Power iteration with two-sided bounds for hard-core bosons on a triangle with a tail

The bonds ⟨ij⟩ are 1–2, 1–3, 2–3, 3–4. N bosons, at most one to a site, have H = Σ [V nᵢnⱼ − t(bᵢ†bⱼ + bⱼ†bᵢ)]. Enclose the lowest eigenvalue E₀ for
  (a) N = 2; t = 1; V = 2
  (b) N = 2; t = 2 on 1–2 and 1 elsewhere; V = −1 on 1–2 and 3 elsewhere
  (c) N = 2; t = 1; V = 1
  (d) N = 2; t = 1 on 1–2, 3–4 and 2 elsewhere; V = −4 on 1–2 and −2 elsewhere

Bounds are rounded outwards (lower ones down, upper ones up). Percentages come from the rounded numbers as printed.

(a) No off-diagonal element is positive, so by Perron–Frobenius some ground state is nonnegative and has every symmetry. Up to the site permutation (1 2), the amplitudes (with their weights) are ψ₁ on 1100 (1), ψ₂ on 1010 (2), ψ₃ on 1001 (2), ψ₄ on 0011 (1). The weight w counts the configurations that share an amplitude. H is symmetric for the squared norm Σ wψ², and ⟨H⟩ = Σ wψ(Hψ)/Σ wψ². On the amplitudes, H acts as
  (Hψ)₁ = 2ψ₁ − 2ψ₂
  (Hψ)₂ = −ψ₁ + ψ₂ − ψ₃
  (Hψ)₃ = −ψ₂ − ψ₃ − ψ₄
  (Hψ)₄ = −2ψ₃ + 2ψ₄

For any positive ψ, E₀ lies between the least and the greatest ratio Hψ/ψ (Collatz–Wielandt), taken entry by entry. A well-chosen constant minus H amplifies the ground state. Apply 2 − H repeatedly, removing common factors. Each row gives valid bounds, rounded outwards, with the first entry that sets each, and the best are kept:
ψ | Hψ | least ratio | greatest ratio
(1, 1, 1, 1) | (0, −1, −3, 0) | −3.0000 (ψ₃) | 0.0000 (ψ₁)
(2, 3, 5, 2) | (−2, −4, −10, −6) | −3.0000 (ψ₄) | −1.0000 (ψ₁)
(3, 5, 10, 5) | (−4, −8, −20, −10) | −2.0000 (ψ₃) | −1.3333 (ψ₁)
(5, 9, 20, 10) | (−8, −16, −39, −20) | −2.0000 (ψ₄) | −1.6000 (ψ₁)
(18, 34, 79, 40) | (−32, −63, −153, −78) | −1.9500 (ψ₄) | −1.7777 (ψ₁)
The last ψ has ⟨H⟩ = (−576 − 4284 − 24174 − 3120)/(324 + 2312 + 12482 + 1600) ≤ −1.9233.

Hence −1.95 ≤ E₀ ≤ −1.9233, a gap of 1.4% of the trial energy's depth below the best unsymmetrized configuration (at 0). Numerically (uncertified) E₀ ≈ −1.9239, so the lower bound has 98% of the slack.

(b) Now
  (Hψ)₁ = −ψ₁ − 2ψ₂
  (Hψ)₂ = −ψ₁ + ψ₂ − ψ₃
  (Hψ)₃ = −ψ₂ − 2ψ₃ − ψ₄
  (Hψ)₄ = −2ψ₃ + 3ψ₄

Apply 3 − H repeatedly:
ψ | Hψ | least ratio | greatest ratio
(1, 1, 1, 1) | (−3, −1, −4, 1) | −4.0000 (ψ₃) | 1.0000 (ψ₄)
(6, 4, 7, 2) | (−14, −9, −20, −8) | −4.0000 (ψ₄) | −2.2500 (ψ₂)
(32, 21, 41, 14) | (−74, −52, −117, −40) | −2.8572 (ψ₄) | −2.3125 (ψ₁)
(170, 115, 240, 82) | (−400, −295, −677, −234) | −2.8537 (ψ₄) | −2.3529 (ψ₁)
The last ψ has ⟨H⟩ = −479998/177274 ≤ −2.7076.

Hence −2.8537 ≤ E₀ ≤ −2.7076, a gap of 8.6% of the trial energy's depth below the best unsymmetrized configuration (at −1). Numerically E₀ ≈ −2.7358, so the lower bound has 81% of the slack.

(c) Now
  (Hψ)₁ = ψ₁ − 2ψ₂
  (Hψ)₂ = −ψ₁ − ψ₃
  (Hψ)₃ = −ψ₂ − ψ₃ − ψ₄
  (Hψ)₄ = −2ψ₃ + ψ₄

Apply 1 − H repeatedly:
ψ | Hψ | least ratio | greatest ratio
(1, 1, 1, 1) | (−1, −2, −3, −1) | −3.0000 (ψ₃) | −1.0000 (ψ₁)
(2, 3, 4, 2) | (−4, −6, −9, −6) | −3.0000 (ψ₄) | −2.0000 (ψ₁)
(6, 9, 13, 8) | (−12, −19, −30, −18) | −2.3077 (ψ₃) | −2.0000 (ψ₁)
(18, 28, 43, 26) | (−38, −61, −97, −60) | −2.3077 (ψ₄) | −2.1111 (ψ₁)
(56, 89, 140, 86) | (−122, −196, −315, −194) | −2.2559 (ψ₄) | −2.1785 (ψ₁)
The last ψ has ⟨H⟩ = (−6832 − 34888 − 88200 − 16684)/(3136 + 15842 + 39200 + 7396) ≤ −2.2357.

Hence −2.2559 ≤ E₀ ≤ −2.2357, a gap of 0.90% of the trial energy's depth below the best unsymmetrized configuration (at 0). Numerically E₀ ≈ −2.2361, so the lower bound has 98% of the slack.

(d) Now
  (Hψ)₁ = −4ψ₁ − 4ψ₂
  (Hψ)₂ = −2ψ₁ − 3ψ₂ − ψ₃
  (Hψ)₃ = −ψ₂ − ψ₃ − 2ψ₄
  (Hψ)₄ = −4ψ₃ − 2ψ₄

Apply −1 − H repeatedly:
ψ | Hψ | least ratio | greatest ratio
(1, 1, 1, 1) | (−8, −6, −4, −6) | −8.0000 (ψ₁) | −4.0000 (ψ₃)
(7, 5, 3, 5) | (−48, −32, −18, −22) | −6.8572 (ψ₁) | −4.4000 (ψ₄)
(41, 27, 15, 17) | (−272, −178, −76, −94) | −6.6342 (ψ₁) | −5.0666 (ψ₃)
(231, 151, 61, 77) | (−1528, −976, −366, −398) | −6.6148 (ψ₁) | −5.1688 (ψ₄)
The last ψ has ⟨H⟩ = −723018/112334 ≤ −6.4363.

Hence −6.6148 ≤ E₀ ≤ −6.4363, a gap of 7.3% of the trial energy's depth below the best unsymmetrized configuration (at −4). Numerically E₀ ≈ −6.4869, so the lower bound has 72% of the slack.